Choosing N-representability conditions beyond P, Q and G: 6 electrons in 7 orbitals of vinyl acetate with its O3–C4–C5–H10 dihedral at 150°

Vinyl acetate (C₄H₆O₂, SMILES C=COC(C)=O, with its heavy atoms numbered from the left), turned about its C4–C5 bond so that the dihedral O3–C4–C5–H10 is 150° (from 59°). Bond lengths in Å: C4–C5 1.50; C4–O6 1.20. We keep 6 electrons in 7 localized RHF/6-31G orbitals, and freeze the other 40. Filled in the mean field: 1 = σ(C4–C5), 2 = π(C4–O6), 3 = p(O6). Empty: 4 = π*(C4–O6), 5 = σ*(C4–C5), 6 = outer p(O6), 7 = outer p′(O6). Outer orbitals lie beyond the valence shells.

H = Σ h_pq E_pq + ½ Σ (pq|rs)(E_pq E_rs − δ_qr E_ps), where E_pq = a_p†a_q + b_p†b_q, and a and b annihilate up and down electrons. Our bounds are for this finite model, defined by these rounded integrals, with h_pq = h_qp, (pq|rs) = (qp|rs) = (rs|pq) and all others zero. Repulsion integrals under 15 were replaced by their mean field. All energies are in millihartree.
h11 = −2836, h22 = −2997, h33 = −3026, h44 = −2433, h55 = −1826, h66 = −1458, h77 = −1476, h12 = −1, h13 = −127, h15 = −282, h16 = 22, h24 = 221, h27 = 459, h35 = 81, h36 = 471, h46 = 1, h47 = −192, h56 = −40, h67 = 2
(11|11) = 708, (11|22) = 349, (11|33) = 305, (11|44) = 453, (11|55) = 638, (11|66) = 289, (11|77) = 286, (22|22) = 599, (22|33) = 592, (22|44) = 505, (22|55) = 348, (22|66) = 506, (22|77) = 546, (33|33) = 736, (33|44) = 464, (33|55) = 312, (33|66) = 611, (33|77) = 560, (44|44) = 546, (44|55) = 442, (44|66) = 410, (44|77) = 434, (55|55) = 625, (55|66) = 292, (55|77) = 287, (66|66) = 547, (66|77) = 497, (77|77) = 546
(14|14) = 32, (15|15) = 153, (23|23) = 28, (24|24) = 145, (27|27) = 100, (35|35) = 16, (36|36) = 134, (37|37) = 15, (45|45) = 27, (47|47) = 68, (67|67) = 25
(11|15) = 31, (11|16) = −22, (11|24) = 94, (11|27) = −40, (11|35) = 35, (11|36) = −21, (11|47) = −34, (11|56) = −34, (22|13) = 17, (22|15) = 73, (22|24) = −106, (22|27) = −116, (22|35) = −36, (22|36) = −126, (22|47) = 88, (22|56) = 24, (33|13) = 18, (33|15) = 53, (33|24) = −151, (33|27) = −132, (33|35) = −63, (33|36) = −178, (33|47) = 114, (33|56) = 43, (44|15) = 108, (44|24) = 20, (44|27) = −95, (44|36) = −85, (44|47) = 20, (55|16) = −19, (55|24) = 82, (55|27) = −44, (55|35) = 34, (55|36) = −28, (55|47) = −28, (55|56) = −30, (66|13) = 15, (66|15) = 46, (66|24) = −114, (66|27) = −98, (66|35) = −48, (66|36) = −126, (66|47) = 86, (66|56) = 32, (77|15) = 50, (77|24) = −130, (77|27) = −100, (77|35) = −42, (77|36) = −118, (77|47) = 95, (77|56) = 28
(12|14) = 18, (12|45) = 16, (13|15) = 16, (14|25) = 15, (14|45) = 28, (15|16) = −15, (15|24) = 33, (15|27) = −18, (23|34) = −16, (23|67) = 22, (24|27) = 55, (24|35) = 35, (24|36) = 67, (24|47) = −83, (24|56) = −27, (27|35) = 18, (27|36) = 88, (27|47) = −62, (35|36) = 29, (35|47) = −21, (36|47) = −66, (36|56) = −25, (47|56) = 20

How cheaply can we bound the energy E of the lowest singlet to within 1? The variational 2-RDM (two-electron reduced density matrix) lower bound, or bootstrap, is a semidefinite program. Its unknowns are the one- and two-body moments (expectation values), and it minimizes ⟨H⟩ under conditions that the true state meets. The moments that it finds, the minimizer, need not be those of any state. They can be taken real, and averaged over spin rotations. We start with the sum rules ⟨N⟩ = 6, ⟨E_pq N⟩ = 6⟨E_pq⟩ and ⟨S²⟩ = 0, and with ⟨O†O⟩ ≥ 0 for every O that removes two electrons (the P condition), adds two (Q) or moves one (G). At each step we try further conditions, going on to larger ones, up to a limit, if none gains much. We shortlist them by their results, and from that list keep the cheapest that meets the target, or else the cheapest that gains at least half as much as the best.

For orbital 1, say, n1 = E11, m1 = 2 − n1, S1 is its spin, and z1, s1 and d1 project on zero, single and double occupation. A configuration lists the number of electrons in each orbital. The upper bound comes from a truncated configuration-interaction (CI) trial state, here multireference CISD (up to two electrons moved from 2220000 or 2022000), at −10814.86. Its main configurations, with their weights rounded down, are 2220000 95.9%, 2022000 1.9%, 0220200 0.57%, 2110011 0.27%, 2111010 0.25%, 2200020 0.19%. We build several such states with the help of full CI, which is affordable here, and pick one with a small error. Full CI also guides the search, by showing how much is left to gain. Numbers are computed in floating point unless they are called proved. Proved bounds are rounded outwards. Unproved energies and gains can be off by 1 in their last digit, as we round them so that they add up. Working uses the printed numbers, an expectation value given without working uses the unrounded moments, and a 0 may be a small number rounded.

Step 1. P, Q and G give −10821.03, which leaves a gap of 6.17. We show a few of the moments, rounded, in units of 10⁻⁴. We mostly pick ones that differ a lot from the trial state's, or that a test below depends on.
moment | meaning | trial state | minimizer
z1 | σ(C4–C5) empty | 63 | 87
m1m3 | holes in σ(C4–C5) times holes in p(O6) | 0 | 136
m1n4 | holes in σ(C4–C5) times electrons in π*(C4–O6) | 33 | 154
S1·S2 | spin correlation of σ(C4–C5) and π(C4–O6) | −10 | −11
S1·S4 | spin correlation of σ(C4–C5) and π*(C4–O6) | 2 | 8
E51² | a pair from σ(C4–C5) to σ*(C4–C5) | −1517 | −1703
E42E53 | electrons from π(C4–O6) to π*(C4–O6) and from p(O6) to σ*(C4–C5) | −746 | −1206
Against the trial state, the minimizer changes the terms of H that move no electrons by +9.4. Among the others, it saves most on moving two electrons from π(C4–O6) and p(O6) to π*(C4–O6) and σ*(C4–C5) (−3.2), then a pair from σ(C4–C5) to σ*(C4–C5) (−2.8), then a pair from p(O6) to outer p(O6) (−1.9).
With K = n4 + n5 + n6 + n7 electrons excited, ⟨K(K − 1)⟩/⟨K⟩ would be 1 for double excitations alone. It is 1.01 in the trial state and 1.57 in the minimizer, whose excitations come in larger bunches.

Erdahl's T1 condition is ⟨O†O + OO†⟩ ≥ 0 for any sum O of products of three annihilators. The three-body terms cancel. T2 is like T1, but for products of a creator followed by two annihilators. The negative eigenvalues of the whole T1 matrix, over spin orbitals, add up to −986 in those units, with most weight on products of the orbitals 145 (11%), 125 (8%), 124 (7%) and 234 (5%). Those of T2 add up to −4787, led by 2†15 (5%), 4†15 (4%), 5†24 (4%) and 5†25 (3%).

To find the numbered tests, we scan thousands of simple inequalities at the minimizer, and pick a few that it breaks, favouring short ones with a large estimated gain. For contrast, we sometimes add one that it meets.

(1) An odd number of electrons in π(C4–O6) leaves a net spin. With Y = m2 − 1 and T = 2 S1 + S2, Y + 2Tz is odd, so its square is at least 1, and averaging over rotations gives 3Y² + 4T² ≥ 3.
⟨Y²⟩ = ⟨1 − m2 + 2 z2⟩ = 10000 − 590 + 2(239) = 9888
⟨T²⟩ = ⟨3 s1 + ¾ s2 + 4 S1·S2⟩ = 3(5) + ¾(112) + 4(−11) = 55
⟨3Y² + 4T² − 3⟩ = 3(9888) + 4(55) − 30000 = −116, which is impossible. The trial state gives 50. Mixing in 116/166 ≈ 70% of the trial state would repair it, so alone it can close at most that much of the gap.

(2) The spin of π*(C4–O6) can couple to σ(C4–C5) only while that holds one electron, and S1·S4 is −¾ in a singlet and ¼ in a triplet. So S1·S4 ≤ ¼ s1.
⟨¼ s1 − S1·S4⟩ = ¼(5) − 8 = −6.75, which is impossible. The trial state gives 2.5.

Braces limit O to some orbitals. Three sets in braces give the orbitals for each of O's three factors. Doublet or quartet limits O to that spin. We can ask that a few orbitals have a positive reduced density matrix, with only the electron numbers and spins that the other orbitals can complete. Its higher moments are new unknowns, shared with any other condition on those orbitals.
A condition's cost is its number of Lagrange multipliers: one for an equation or inequality, and r(r + 1)/2 for each spin block with r rows, which makes 3724 for P, Q and G. Its least eigenvalue is that of its matrix at the current minimizer, in the moments' units, with a row for each distinct product of operators. Its gain is the rise in the bound when we add it and solve again. A density matrix has a row for each allowed state. Higher moments are chosen to make the least eigenvalue as large as possible, even where kept conditions share them.
To search for good orbitals for a type of condition, we estimate the gains of many choices, solve with up to three of the most promising, and list the best. Other candidates may just take the orbitals of a numbered test. In all we solve with 14 conditions, and list 8.
condition | cost | least eigenvalue | gain
(1) alone | 1 | – | 0.03
density matrix of {1,2} | 15 | −1.2 | 0.03
density matrix of {1,4} | 15 | −3.2 | 0.06
T2 on {1,2,3,4}†{1}{4,5} | 172 | −20 | 0.75
T1 on {1}{2,4,5}{1,2,3,4,5} | 192 | −22 | 1.13
T1 on {1,2,4,5} | 220 | −22 | 0.94
density matrices of {1,2,5}, {1,4,5} and {2,4,5} | 315 | −1.8 | 1.11
quartet T2 on {1,2,4,7}†{1,2,4}{2,3,4,5} | 666 | −20 | 1.81
We keep T1 on {1}{2,4,5}{1,2,3,4,5}, and the gap falls to 5.04.

Step 2.
moment | meaning | trial state | minimizer
m1m3 | holes in σ(C4–C5) times holes in p(O6) | 0 | 140
m2n4 | holes in π(C4–O6) times electrons in π*(C4–O6) | 895 | 996
m3n5 | holes in p(O6) times electrons in σ*(C4–C5) | 26 | 138
E42E53 | electrons from π(C4–O6) to π*(C4–O6) and from p(O6) to σ*(C4–C5) | −746 | −1046
E53E24 | electrons from p(O6) to σ*(C4–C5) and from π*(C4–O6) to π(C4–O6) | 135 | 201
⟨K(K − 1)⟩/⟨K⟩ is 1.56, against 1.01 in the trial state.

The negative eigenvalues of T1 add up to −796, led by 234 (7%), 145 (6%), 346 (6%) and 224 (5%). Those of T2 add up to −4240, led by 4†15 (4%), 2†15 (4%), 5†45 (3%) and 5†25 (3%).

(3) This tests the amplitude for moving two electrons from p(O6) and π*(C4–O6) to π(C4–O6) and σ*(C4–C5) with the T2 operators u = E35a1, v = E24a1 and w = n4a1, writing (u,v) for ⟨u†v + vu†⟩.
(u,u) = ⟨m1 − ½ m1m3 − ½ m1n5 + ½ m3n5 − 2 S3·S5⟩ = 178 − ½(140) − ½(305) + ½(138) − 2(−9) = 42.5
(v,v) = ⟨m1 − ½ m1m2 − ½ m1n4 + ½ m2n4 − 2 S2·S4⟩ = 178 − ½(111) − ½(122) + ½(996) − 2(−43) = 645.5
(w,w) = ⟨n4 + 2 d4⟩ = 548 + 2(233) = 1014
(u,v) = ⟨E53E24⟩ = 201
(u,w) = ⟨E53n4⟩ = −103
(v,w) = ⟨E42n4 + ½ E42m1⟩ = −104 + ½(−5) = −106.5
For O = 14u − 4v + w, (O,O) = 196(42.5) + 16(645.5) + 1014 − 112(201) + 28(−103) − 8(−106.5) = −4872, which is impossible. The trial state gives 6127. So alone it can close at most 4872/10999 ≈ 44% of the gap.

(4) Let T = S1 + S2 + S7, the spin of σ(C4–C5), π(C4–O6) and outer p′(O6), and X = s2 − s1 − s7. If just 2 is singly occupied, X = 1 and a spin is left over, so T² ≥ ¾. Otherwise X ≤ 0. So T² ≥ ¾X.
⟨T² − ¾X⟩ = ⟨(3/2) s1 + (3/2) s7 + 2 S1·S2 + 2 S1·S7 + 2 S2·S7⟩ = (3/2)(21) + (3/2)(37) + 2(−16) + 2(6) + 2(−28) = 11, so it holds. The trial state gives 25.2.

(5) An odd number of electrons in π(C4–O6), π*(C4–O6) and outer p′(O6) leaves a net spin. With Y = m2 − n4 − n7 + 1 and T = S2 + S4 + S7, Y + 2Tz is odd, so 3Y² + 4T² ≥ 3.
⟨Y²⟩ = ⟨1 + 3 m2 − n4 − n7 + 2 z2 + 2 d4 + 2 d7 − 2 m2n4 − 2 m2n7 + 2 n4n7⟩ = 10000 + 3(577) − 548 − 77 + 2(233) + 2(233) + 2(20) − 2(996) − 2(116) + 2(49) = 9952
⟨T²⟩ = ⟨¾ s2 + ¾ s4 + ¾ s7 + 2 S2·S4 + 2 S2·S7 + 2 S4·S7⟩ = ¾(110) + ¾(83) + ¾(37) + 2(−43) + 2(−28) + 2(−7) = 16.5
⟨3Y² + 4T² − 3⟩ = 3(9952) + 4(16.5) − 30000 = −78, which is impossible. The trial state gives 68. So alone it can close at most 78/146 ≈ 53% of the gap.

We solve with 18 conditions, and list 10.
condition | cost | least eigenvalue | gain
(5) alone | 1 | – | 0.04
(3) alone | 1 | – | 0.07
(3) with any coefficients | 6 | −23 | 0.07
(5) for every choice of orbitals | 35 | – | 0.05
T1 on {2,4,7} | 37 | −11 | 0.31
(4) for every choice of orbitals | 105 | – | 0.00
density matrix of {2,4,7} | 105 | −0.80 | 0.58
density matrices of {1,2,5}, {2,4,5} and {2,4,7} | 315 | −1.1 | 1.04
T1 on {1,2,7}{2,4,5}{1,2,5,7} | 616 | −16 | 0.84
T2 on {1,3,5,6}†{2,4}{3,5} | 664 | −22 | 0.79
We keep the density matrix of {2,4,7}, and the gap falls to 4.46.

Step 3.
moment | meaning | trial state | minimizer
m1m3 | holes in σ(C4–C5) times holes in p(O6) | 0 | 150
m3n5 | holes in p(O6) times electrons in σ*(C4–C5) | 26 | 145
m3n6 | holes in p(O6) times electrons in outer p(O6) | 139 | 162
E42E53 | electrons from π(C4–O6) to π*(C4–O6) and from p(O6) to σ*(C4–C5) | −746 | −998
E72E63 | electrons from π(C4–O6) to outer p′(O6) and from p(O6) to outer p(O6) | −1025 | −1119
⟨K(K − 1)⟩/⟨K⟩ is 1.55, against 1.01 in the trial state.

The negative eigenvalues of T1 add up to −819, led by 356 (7%), 234 (7%), 145 (6%) and 346 (5%). Those of T2 add up to −4150, led by 4†15 (3%), 2†15 (3%), 5†45 (3%) and 5†25 (3%).

(6) An odd number of electrons in p(O6), σ*(C4–C5) and outer p(O6) leaves a net spin. With Y = m3 − n5 − n6 + 1 and T = S3 + S5 + S6, Y + 2Tz is odd, so 3Y² + 4T² ≥ 3.
⟨Y²⟩ = ⟨1 + 3 m3 − n5 − n6 + 2 z3 + 2 d5 + 2 d6 − 2 m3n5 − 2 m3n6 + 2 n5n6⟩ = 10000 + 3(154) − 174 − 111 + 2(37) + 2(73) + 2(27) − 2(145) − 2(162) + 2(41) = 9919
⟨T²⟩ = ⟨¾ s3 + ¾ s5 + ¾ s6 + 2 S3·S5 + 2 S3·S6 + 2 S5·S6⟩ = ¾(81) + ¾(28) + ¾(57) + 2(−6) + 2(−43) + 2(−4) = 18.5
⟨3Y² + 4T² − 3⟩ = 3(9919) + 4(18.5) − 30000 = −169, which is impossible. The trial state gives 11.7.

T2′ extends T2 by letting each of its two squares add its own single annihilators, on any of the same orbitals, to O.
We solve with 22 conditions, and list 11.
condition | cost | least eigenvalue | gain
(6) alone | 1 | – | 0.02
(6) for every choice of orbitals | 35 | – | 0.02
density matrix of {1,3,5} | 105 | −2.4 | 0.35
T2 on {2,4,7}†{1}{1,3,5} | 141 | −13 | 0.30
T1 on {1,3}{1,3,5}{1,5,6} | 146 | −18 | 0.28
T1 on {1,3,5,6} | 220 | −19 | 0.33
density matrices of {1,2,5}, {1,3,5} and {2,4,5} | 315 | −2.4 | 0.76
density matrices of {1,2,5}, {2,4,5} and {2,4,7} | 315 | −0.94 | 0.46
T1 on {1,2,3,4,5} | 875 | −15 | 0.78
density matrix of {1,2,4,5} | 902 | −0.53 | 1.21
T2′ on {1,3,5}†{2,4}{1,3,5} | 1252 | −27 | 0.98
We keep the density matrices of {1,2,5}, {1,3,5} and {2,4,5}, and the gap falls to 3.70.

Step 4.
moment | meaning | trial state | minimizer
m1m3 | holes in σ(C4–C5) times holes in p(O6) | 0 | 68
m1n4 | holes in σ(C4–C5) times electrons in π*(C4–O6) | 33 | 98
n4n5 | electrons in π*(C4–O6) times electrons in σ*(C4–C5) | 38 | 92
E63² | a pair from p(O6) to outer p(O6) | −891 | −997
E54E75 | electrons from π*(C4–O6) to σ*(C4–C5) and from σ*(C4–C5) to outer p′(O6) | −5 | −25
Against the trial state, the minimizer changes the terms of H that move no electrons by +7.4. Among the others, it saves most on moving a pair from p(O6) to outer p(O6) (−1.4), then two electrons from π(C4–O6) and p(O6) to π*(C4–O6) and σ*(C4–C5) (−1.2), then two electrons from σ(C4–C5) and π(C4–O6) to π*(C4–O6) and σ*(C4–C5) (−1.0).
⟨K(K − 1)⟩/⟨K⟩ is 1.32, against 1.01 in the trial state.

The negative eigenvalues of T1 add up to −410, led by 145 (10%), 125 (7%), 346 (6%) and 234 (6%). Those of T2 add up to −2074, led by 4†15 (4%), 5†25 (3%), 5†45 (3%) and 2†15 (3%).

(7) This tests the amplitude for moving two electrons from σ(C4–C5) and π*(C4–O6) to π(C4–O6) and σ*(C4–C5) with the T2 operators u = E45a1, v = E75a1, w = E21a1 and x = E23a1.
(u,u) = ⟨n5 + ½ m1n4 − ½ m1n5 − ½ n4n5 − 2 S4·S5⟩ = 48
(v,v) = ⟨n5 − ½ m1n5 + ½ m1n7 − ½ n5n7 − 2 S5·S7⟩ = 31
(w,w) = ⟨½ m2 + z1 − ½ m1m2⟩ = 324
(x,x) = ⟨m2 − ½ m1m2 + ½ m1m3 − ½ m2m3 − 2 S2·S3⟩ = 507
(u,v) = ⟨½ E74m1 + E54E75⟩ = −28
(u,w) = ⟨½ E21E54⟩ = −106
(u,x) = ⟨E23E54⟩ = −71
(v,w) = ⟨½ E12E75⟩ = −7
(v,x) = ⟨E32E75⟩ = −14
(w,x) = ⟨−½ E31m1 + ½ E32E21⟩ = 9
For O = 6u + 4v + 2w + x, (O,O) = 36(48) + 16(31) + 4(324) + 507 + 48(−28) + 24(−106) + 12(−71) + 16(−7) + 8(−14) + 4(9) = −901, which is impossible. The trial state gives 948. So alone it can close at most 901/1849 ≈ 49% of the gap.

We solve with 20 conditions, and list 10.
condition | cost | least eigenvalue | gain
(7) alone | 1 | – | 0.06
T2 on {2,4,7}†{1}{1,3,5} | 141 | −11 | 0.12
density matrices of {1,5,6}, {2,3,6}, {3,5,6} and {3,6,7} | 420 | −0.28 | 0.15
T1 on {1,3,5}{1,3,5}{2,4,7} | 423 | −10 | 0.44
quartet T2 on {1,3,4,5,6}†{1,4,5}{2,4,5} | 465 | −6.4 | 0.15
T1 on {1,2,3,4,5} | 875 | −8.7 | 0.31
T2 on {1,3,5}†{2,4}{1,3,5,6} | 1476 | −16 | 0.55
density matrices of {1,2,4,5} and {1,3,5,6} | 1804 | −0.34 | 1.26
T1 on {1,2,3,4,5,6} | 2695 | −12 | 0.98
T2 on {1,2,3,4,5,7}†{1,2,4}{2,4,5} | 4236 | −15 | 0.43
We keep the density matrices of {1,2,4,5} and {1,3,5,6}, and the gap falls to 2.44.

Step 5.
moment | meaning | trial state | minimizer
m3 | holes in p(O6) | 120 | 144
m1m3 | holes in σ(C4–C5) times holes in p(O6) | 0 | 28
m3n4 | holes in p(O6) times electrons in π*(C4–O6) | 47 | 82
E63² | a pair from p(O6) to outer p(O6) | −891 | −971
E42E53 | electrons from π(C4–O6) to π*(C4–O6) and from p(O6) to σ*(C4–C5) | −746 | −887
⟨K(K − 1)⟩/⟨K⟩ is 1.17, against 1.01 in the trial state.

The negative eigenvalues of T1 add up to −206, led by 237 (9%), 145 (8%), 125 (7%) and 236 (6%). Those of T2 add up to −1025, led by 4†27 (3%), 5†25 (3%), 2†24 (3%) and 4†15 (3%).

We solve with 10 conditions, and list 6.
condition | cost | least eigenvalue | gain
T1 on {2,3,4,6,7} | 875 | −6.0 | 0.12
density matrix of {1,2,4,7} | 902 | −0.08 | 0.32
T1 on {1,2,3,4,5,6} | 2695 | −8.5 | 0.18
T2 on {1,2,4,5,7}†{1,4}{1,2,5,7} | 3480 | −3.6 | 0.19
quartet T2 on {2,4,5,6,7}†{1,3,4,5,6,7}{2,3,4,5,6,7} | 5565 | −6.2 | 0.50
all of T1 | 6958 | −15 | 0.71
We keep quartet T2 on {2,4,5,6,7}†{1,3,4,5,6,7}{2,3,4,5,6,7}, and the gap falls to 1.94.

Step 6.
moment | meaning | trial state | minimizer
m3 | holes in p(O6) | 120 | 141
n4 | electrons in π*(C4–O6) | 488 | 520
m1m3 | holes in σ(C4–C5) times holes in p(O6) | 0 | 20
E51² | a pair from σ(C4–C5) to σ*(C4–C5) | −1517 | −1565
E72E63 | electrons from π(C4–O6) to outer p′(O6) and from p(O6) to outer p(O6) | −1025 | −1086

The negative eigenvalues of T1 add up to −70, led by 237 (19%), 125 (12%), 145 (12%) and 227 (4%). Those of T2 add up to −306, led by 5†25 (4%), 4†15 (4%), 4†24 (4%) and 4†27 (3%).

condition | cost | least eigenvalue | gain
density matrices of {1,2,3}, {1,2,6}, {1,2,7} and {1,3,4} | 420 | 0.01 | 0.00
T2 on {1,2,3,4,5,6,7}†{2,4,7}{2,4,7} | 2247 | −1.0 | 0.01
all of T1 | 6958 | −6.0 | 0.25
quartet T2 on {2,3,4,5,6,7}†{1,3,4,5,6,7}{2,3,4,5,6,7} | 8001 | −2.5 | 0.16
quartet T2 | 10878 | −3.5 | 0.25
T2 on {1,2,3,4,5,6,7}†{2,3,4,7}{1,2,4,5,6,7} | 45402 | −9.0 | 0.82
We keep T2 on {1,2,3,4,5,6,7}†{2,3,4,7}{1,2,4,5,6,7}, and the gap falls to 1.12.

We stop here, as the conditions have grown too costly.

These six additions cost 53383, and fall short of the target. Leaving out each addition in turn would lose 0.00, 0.00, 0.00, 0.27, 0.00 and 0.82. For comparison, P, Q and G would leave 2.03 with all of T1 at a cost of 6958, or 0.77 with all of T2′ at a cost of 74781.

For the conditions that we kept, the Lagrange multipliers write H as a constant plus terms with nonnegative expectation values (a sum-of-squares certificate, too long to print). Rounding them and the trial state, checking in exact arithmetic and rounding the result outwards proves −10815.99 ≤ E ≤ −10814.85.
Evaluating the certificate in the trial state shows where the remaining gap is, rounded so as to add up: 0.09 in P, 0.06 in Q, 0.49 in G, 0.01 in the density matrices of {1,2,5}, {1,3,5} and {2,4,5}, 0.12 in the density matrices of {1,2,4,5} and {1,3,5,6}, 0.01 in quartet T2 on {2,4,5,6,7}†{1,3,4,5,6,7}{2,3,4,5,6,7} and 0.34 in T2 on {1,2,3,4,5,6,7}†{2,3,4,7}{1,2,4,5,6,7}. The other conditions have under 0.01 each. Full CI gives −10815.51, so 0.65 of the gap is the trial state's own error.